Blume–Capel model on the 1/5-depleted square lattice, with J₁, J₁′, h and D

The infinite 1/5-depleted square lattice consists of the integer points (x, y) with x + 2y not divisible by 5, with metric R² = x² + y². Each site has a spin S = 0 or ±1, and H = Σ J SᵢSⱼ + Σ D Sᵢ² − Σ h Sᵢ, counting each pair once, with couplings labelled by symmetry class.

class | R² | example | pairs per site
1 | 1 | (1,0) to (2,0) | 1
1′ | 1 | (0,1) to (1,1) | 1/2

Bound the ground-state energy per site, E₀, for (J₁, J₁′, h, D) = (3, 3, 8, 2), (3, −3, 4, 1), (−5, 5, 1, 2) and (4, 1, 3, 1).

With spatial averages M = ⟨S⟩, Q = ⟨S²⟩ and C = ⟨SᵢSⱼ⟩, the energy per site is E = J₁C₁ + (1/2)J₁′C₁′ − hM + DQ. An inequality that holds in every state of a small cluster can be averaged over all the cluster's symmetry images. That makes it a linear constraint on these moments in any configuration, periodic or not. Below, a, b, c, … are the values on a cluster's sites, in order, and brackets give the classes of their pairs. Each step adds a constraint that the last optimum violates, and minimizes E again. The steps were picked from a wider search, with the final certificate known.

For (3, 3, 8, 2), E = −8M + 2Q + 3C₁ + (3/2)C₁′. Term by term, E ≥ −25/2 at the moments (M, Q, C₁, C₁′) = (1, 0, −1, −1).
On the site a (1,0), the integer N = a has ⟨N⟩ = M and ⟨N²⟩ = Q, so N(N−1) ≥ 0 gives L₁ = −M + Q ≥ 0. It was −1 at the last optimum; now linear programming gives E ≥ −21/2 at (1, 1, −1, −1).
On (1,0), (2,0) [in class 1], (a+b−1)(a+b−2) ≥ 0 gives L₂ = 1 − 3M + Q + C₁ ≥ 0. It was −2; now E ≥ −31/6 at (1/3, 1, −1, −1).
On (0,1), (1,1) [in class 1′], (a+b)(a+b−1) ≥ 0 gives L₃ = −M + Q + C₁′ ≥ 0. It was −1/3; now E ≥ −14/3 at (1/3, 1, −1, −2/3).
On the sites of L₂, (a+b)(a+b−1) ≥ 0 gives L₄ = −M + Q + C₁ ≥ 0. It was −1/3; now E ≥ −17/4 at (1/2, 1, −1/2, −1/2).
On the sites of L₂, −a − b + ab ≥ −1 in all 3² states, so L₅ = 1 − 2M + C₁ ≥ 0. It was −1/2; now E ≥ −3 at (1, 1, 1, 0).
The certificate is E + 3 = (1/2)L₁ + (3/2)L₃ + 3L₅, in which no term is negative. From above, a search of periodic cells suggests S = +1 where x + y ≡ 0 mod 2; otherwise S = 0 (8-site cell). Per cell SᵢSⱼ sums to 0 over 8 and 0 over 4 pairs, and the moments are (1/2, 1/2, 0, 0), so E₀ = −3.
Relative to the ordering energy (a uniformly random configuration’s energy minus this one’s), 4/3 + 3 = 13/3, the gap went 219%, 173%, 50%, 38%, 29%, 0, and dropping one constraint reopens it to 35% (L₃) or 29% (L₅). Dropping just L₁ costs nothing. The simpler choice of S = +1 where 2x − y ≡ 1, 4 mod 5; otherwise S = 0 (4-site cell) has moments (1/2, 1/2, 0, 1/2), so the certificate's nonzero term is L₃ = 1/2, and it lies (3/2)·(1/2) = 3/4 above the lower bound.

For (3, −3, 4, 1), E = −4M + Q + 3C₁ − (3/2)C₁′. With L₁ to L₅, E ≥ −7/2 at (0, 1, −1, 1).
The certificate is E + 7/2 = 2L₄ + L₅ + (1 − Q) + (3/2)(1 − C₁′). Take S = −1 where 2x − y ≡ 1, 4 mod 5; otherwise S = +1 (4-site cell). Per cell SᵢSⱼ sums to −4 over 4 and 2 over 2 pairs, which matches the optimum, so E₀ = −7/2.
Relative to the ordering energy, 2/3 + 7/2 = 25/6, dropping one constraint reopens the gap to 24% (L₄) or 12% (L₅). For general couplings the multipliers are 2J₁ − h on L₄, h − J₁ on L₅, 2J₁ − h − D on (1 − Q) and −J₁′/2 on (1 − C₁′). Varying h alone, the proof holds for 3 ≤ h ≤ 5.

For (−5, 5, 1, 2), E = −M + 2Q − 5C₁ + (5/2)C₁′. With L₁ to L₅, E ≥ −13/2 at (−1, 0, 1, −1).
On the sites of L₂, (a−b)(a−b−1) ≥ 0 gives L₆ = Q − C₁ ≥ 0. It was −1; now E ≥ −11/2 at (0, 1, 1, −1).
The certificate is E + 11/2 = L₃ + L₆ + 4(1 − C₁) + (3/2)(1 + C₁′). Take S = −1 where 3x + y ≡ 1, 2, 8, 9 mod 10; otherwise S = +1 (8-site cell). Per cell SᵢSⱼ sums to 8 over 8 and −4 over 4 pairs, which matches the optimum, so E₀ = −11/2.
Relative to the ordering energy, 4/3 + 11/2 = 41/6, the gap went 15%, 0, and dropping one constraint reopens it to 15% (L₃) or 15% (L₆). As Q = 1 + L₆ − (1 − C₁), and Q ≤ 1 always, any configuration within ε of E₀ has 1 − (1/4)ε ≤ Q ≤ 1.

For (4, 1, 3, 1), E = −3M + Q + 4C₁ + (1/2)C₁′. With L₁ to L₆, E ≥ −7/2 at (0, 1, −1, −1).
The certificate is E + 7/2 = (1/2)L₃ + (5/2)L₄ + 2(1 − Q) + (3/2)(1 + C₁). Take S = −1 where x + y ≡ 0 mod 2; otherwise S = +1 (8-site cell). Per cell SᵢSⱼ sums to −8 over 8 and −4 over 4 pairs, which matches the optimum, so E₀ = −7/2.
Relative to the ordering energy, 2/3 + 7/2 = 25/6, dropping one constraint reopens the gap to 12% (L₄). Dropping just L₃ costs nothing. For general couplings the multipliers are J₁′/2 on L₃, (2h − J₁′)/2 on L₄, h − D on (1 − Q) and (2J₁ + J₁′ − 2h)/2 on (1 + C₁). Varying D alone, the proof holds for D ≤ 3.

The searches whose results were kept took under 0.01 s, with candidate clusters and inequalities already listed.